Rydberg blockade on a 13-site patch of the kagome lattice, at detuning Δ = 1.5

13 atoms sit on a triangular grid of spacing 1 (dots are empty):
   1   .   2
 3   4   5   6
   .   7   .
 8   9  10  11
  12   .  13
A radius of 1.9 blockades 30 pairs. No such pair may be doubly excited. In units of half the Rabi frequency, H = −Σ σˣᵢ − Δk on the allowed configurations, where k counts excited atoms and Δ = 1.5. Bound the lowest energy E₀.

Bounds, including those on Hψ/ψ, ⟨k⟩ and the cliques' levels, are rounded outwards (lower ones down, upper ones up). Widths come from the printed bounds.

Keeping the blockade only inside the cliques {1,3,4}, {2,5,6}, {7}, {8,9,12}, {10,11,13} enlarges the space, which can only lower the energy. Each clique is then a superatom whose drive grows as √size, with lowest level −(1.5 + √(2.25 + 4×3))/2 > −2.638 and −(1.5 + √(2.25 + 4×1))/2 = −2, so E₀ ≥ −4×2.638 − 2 = −12.552.

Off-diagonal elements are ≤ 0, so E₀ ≥ min Hψ/ψ for any ψ > 0 (Barta). The N(k) configurations with k excitations leave at most F(k) atoms free to be excited. Take ψ = 0.97ᵏ. Then Hψ/ψ (last column) is lowest for an excited set that leaves the most free:
k | N | such a set | its free atoms | F | −k/0.97 − 1.5k − 0.97F ≥
0 | 1 | {} | {1…13} | 13 | −12.61
1 | 13 | {1} | {2,6…13} | 9 | −11.27
2 | 48 | {1,2} | {7…13} | 7 | −11.86
3 | 62 | {1,2,8} | {10,11,13} | 3 | −10.51
4 | 23 | {1,2,7,12} | {13} | 1 | −11.1
5 | 1 | {1,2,7,12,13} | {} | 0 | −12.66
So this ψ gives E₀ ≥ −12.66. From above, ψ = 1.1ᵏ weights the rows by N×1.21ᵏ ≈ 1, 15.7, 70.3, 110, 49.3, 2.59. The unrounded weights give ⟨k⟩ ≥ 2.797, so E₀ ≤ −(1.5 + 2/1.1)⟨k⟩ ≤ −9.28.

Now let ψ be any function of k. Barta gives E₀ ≥ −11.16 if every ratio r(k) = ψ(k+1)/ψ(k) has F(k)r(k) ≤ 11.16 − 1.5k − k/r(k−1). Rounding each down:
  r(0) = 11.16/13 → 0.858
  r(1) = (11.16 − 1.5 − 1/0.858)/9 → 0.943
  r(2) = (11.16 − 3 − 2/0.943)/7 → 0.862
  r(3) = (11.16 − 4.5 − 3/0.862)/3 → 1.059
  r(4) = (11.16 − 6 − 4/1.059)/1 → 1.382
and finally 11.16 − 7.5 − 5/1.382 ≈ 0.042 ≥ 0. This is a tridiagonal eigenproblem with squared off-diagonals (k+1)F(k) = 13, 18, 21, 12, 5. Rayleigh's upper bound replaces F(k) by its mean (k+1)N(k+1)/N(k), giving 13, 2²×48/13 ≈ 14.8, 3²×62/48 ≈ 11.6, 4²×23/62 ≈ 5.94, 5²×1/23 ≈ 1.09.

Or each excited atom brings its own factor:
atoms | neighbours | factor | true occupation ≈
1, 2, 12, 13 | 1: {3,4,5} | 1.2 | 0.74
3, 6, 8, 11 | 3: {1,4,7,8} | 0.71 | 0.03
4, 5, 9, 10 | 4: {1,2,3,5,7,9} | 0.71 | 0.01
7 | 7: {3,4,5,6,8,9,10,11} | 1.2 | 0.65
Of the 148 configurations, none is worse than the first of these three:
  none excited, all free: −5×1.2 − 8×0.71 ≥ −11.680
  {1,2,7,12,13} excited, none free: −7.5 − 5/1.2 ≥ −11.667
  {4,6,8,10} excited, none free: −6 − 4/0.71 ≥ −11.634
So E₀ ≥ −11.680, against −12.66 with one factor.

Barta's and Rayleigh's bounds, each optimized separately, with parameters counted after symmetry and widths relative to the 2.6233 that driving provably gains below −7.5:
  ψ(k), from the two tridiagonal eigenvalues (5 parameters): [−11.1528, −9.4038], 67%
  a factor per excited atom (4 parameters): [−11.6610, −10.0989], 60%
  × a function of k (8 parameters): [−10.7035, −10.1055], 23%
  × a factor per free atom (12 parameters): [−10.2688, −10.1195], 5.7%
  × pair factors at distance 2 in the blockade graph (22 parameters): [−10.1579, −10.1224], 1.4%
  eigenvector (all 148 configurations): [−10.1234, −10.1233]

Elsewhere ψ(k) gives [−2.73, −2.57] at Δ = −4, [−7.23, −6.06] at Δ = 0, [−12.86, −11.08] at Δ = 2 and [−100.26, −100.05] at Δ = 20. For large Δ the ends approach −5Δ − 5/Δ and −5Δ − 1.09/Δ.